Ising model on the Shastry–Sutherland lattice: how to share the energy among clusters

The infinite Shastry–Sutherland lattice has sites (1,−2), (−2,−1), (2,1), (−1,2), repeated with periods (6,0) and (0,6), with metric R² = x² + y². Each site has a spin σ = ±1, and H = Σ J σᵢσⱼ, counting each pair once, with couplings labelled by symmetry class.

class | R² | example | pairs per site
1 | 8 | (4,−1) to (2,1) | 1/2
2 | 10 | (2,1) to (−1,2) | 2
3 | 20 | (−2,−1) to (2,1) | 1
4 | 32 | (1,−2) to (5,2) | 1/2

Bound the ground-state energy per site, E₀, for (J₁, J₂, J₃, J₄) = (20, 17, 4, 2), (12, 6, 8, −7) and (3, 2, 1, −1).

With spatial averages C = ⟨σᵢσⱼ⟩, the energy per site is E = (1/2)J₁C₁ + 2J₂C₂ + J₃C₃ + (1/2)J₄C₄. If a cluster's energy ε averages to E over its symmetry images, then E₀ ≥ min ε. Equal shares divide each coefficient by the number of such terms in the cluster. Optimized shares, from a linear program, move weight between terms that are congruent under the lattice's symmetries. Consistent marginals also allow differences of congruent products that are not in H, which average to zero too. Every bound is checked exactly on all states. The clusters need not be nested, and a site's letter also stands for its value.

sites | cluster | terms in C₁, C₂, C₃, C₄ | states up to symmetry
5 | a (1,−2), b (2,1), c (−1,2), d (5,2), e (1,4) | 1, 4, 2, 1 | 20
8 | a (5,−4), b (1,−2), c (7,−2), d (4,−1), e (2,1), f (−1,2), g (5,2), k (1,4) | 3, 8, 4, 1 | 84
10 | a (8,−5), b (5,−4), c (1,−2), d (7,−2), e (4,−1), f (2,1), g (−1,2), k (5,2), l (1,4), m (−2,5) | 3, 12, 4, 3 | 312
12 | a (2,−5), b (−1,−4), c (−5,−2), d (1,−2), e (−2,−1), f (4,−1), g (−4,1), k (2,1), l (−1,2), m (5,2), o (1,4), p (−2,5) | 4, 16, 6, 4 | 1044

The 5-site cluster can be checked by hand. The table below lists its states up to symmetry and a flip of all spins, with their sums of the terms in C₁, C₂, C₃, C₄, and their energies.
For (20, 17, 4, 2), equal shares for (C₁, C₂, C₃, C₄) are (10, 17/2, 2, 1), which gives ε₁ ≥ −26. Adding (7/2)(bc + be) − (7/2)(ab + bd), which averages to 0, gives ε₁′ ≥ −19.
For (12, 6, 8, −7), equal shares are (6, 3, 4, −7/2), which gives ε₂ ≥ −31/2. Adding (5/3)(bc + be) − (5/3)(ab + bd), which averages to 0, gives ε₂′ ≥ −73/6.
For (3, 2, 1, −1), equal shares are (3/2, 1, 1/2, −1/2), which gives ε₃ ≥ −4. Adding (2/3)(bc + be) − (2/3)(ab + bd), which averages to 0, gives ε₃′ ≥ −8/3.

abcde | sums of its terms | 2ε₁ | ε₁′ | 2ε₂ | 6ε₂′ | 2ε₃ | 3ε₃′
+++++ | 1, 4, 2, 1 | 98 | 49 | 45 | 135 | 12 | 18
++++− | −1, 2, 0, 1 | 16 | 1 | −7 | −41 | 0 | −4
+++−+ | 1, 2, 0, −1 | 52 | 33 | 31 | 113 | 8 | 16
+++−− | −1, 0, 2, −1 | −14 | −7 | 11 | 33 | 0 | 0
++−+− | 1, 0, −2, 1 | 14 | −7 | −11 | −73 | 0 | −8
++−−+ | −1, 0, −2, −1 | −30 | −15 | −21 | −63 | −4 | −6
++−−− | 1, −2, 0, −1 | −16 | −15 | 7 | 1 | 0 | −4
+−+++ | 1, −4, 2, 1 | −38 | −19 | −3 | −9 | −4 | −6
+−++− | −1, −2, 0, 1 | −52 | −19 | −31 | −73 | −8 | −8
+−−+− | 1, 0, −2, 1 | 14 | 21 | −11 | 7 | 0 | 8

For (20, 17, 4, 2), take σ = −1 only where x ≡ 1 mod 2 (4-site cell). Its moments (C₁, C₂, C₃, C₄) are (1, −1, 1, 1), so E₀ ≤ −19. The table gives a lowest state of each cluster under equal shares, and its lower bounds. Gaps, in brackets, are relative to the ordering energy (a uniformly random configuration’s energy minus this one’s), 19. Consistent marginals gain nothing over optimized shares on these clusters. An entry “same” repeats the bound to its left.

sites | lowest state | equal | optimized
5 | +−++− | −26 (37%) | −19
8 | ++−−−++− | −58/3 (1.8%) | −19
10 | +−+−+−+−+− | −19 | same
12 | +−−−++++−−−+ | −19 | same

So E₀ = −19. On 5 sites equal shares pick +−++−, which, averaged over the cluster's symmetries, gives ⟨ab⟩ = −1 but ⟨bc⟩ = 0, although these are congruent.

For (12, 6, 8, −7), take σ = −1 only where 4x + 3y ≡ 1, 2, 4, 5, 7, 8, 10, 11, 19, 23 mod 30 (20-site cell). Its moments are (−3/5, −1/5, −1/5, 1), so E₀ ≤ −111/10. Gaps, in brackets, are relative to the ordering energy, 111/10.

sites | lowest state | equal | optimized | marginals
5 | +−++− | −31/2 (40%) | −73/6 (9.6%) | same
8 | ++−−+−+− | −25/2 (13%) | −73/6 (9.6%) | same
10 | ++−−+−++−− | −91/6 (37%) | −73/6 (9.6%) | same
12 | +−+++−−+−+−+ | −157/12 (18%) | −73/6 (9.6%) | −111/10

So E₀ = −111/10. On 12 sites optimized shares still allow ++−−+−−+−−++ (1/3) and +−+−++−−+−+− (2/3), which give ⟨adgl⟩ = −1/3 but ⟨abcg⟩ = 1.

For (3, 2, 1, −1), take σ = −1 only where x − y ≡ 1, 3 mod 8 (16-site cell). Its moments are (0, −1/2, 0, 1), so E₀ ≤ −5/2. Gaps, in brackets, are relative to the ordering energy, 5/2.

sites | lowest state | equal | optimized | marginals
5 | +−++− | −4 (60%) | −8/3 (6.7%) | same
8 | ++−−−++− | −3 (20%) | −8/3 (6.7%) | same
10 | ++−−+−+−+− | −17/6 (13%) | −8/3 (6.7%) | same
12 | +−+−++−−+−+− | −17/6 (13%) | −8/3 (6.7%) | −5/2

So E₀ = −5/2.

The linear programs for the two largest clusters took 0.09 s on 10 sites and 0.3 s on 12 sites.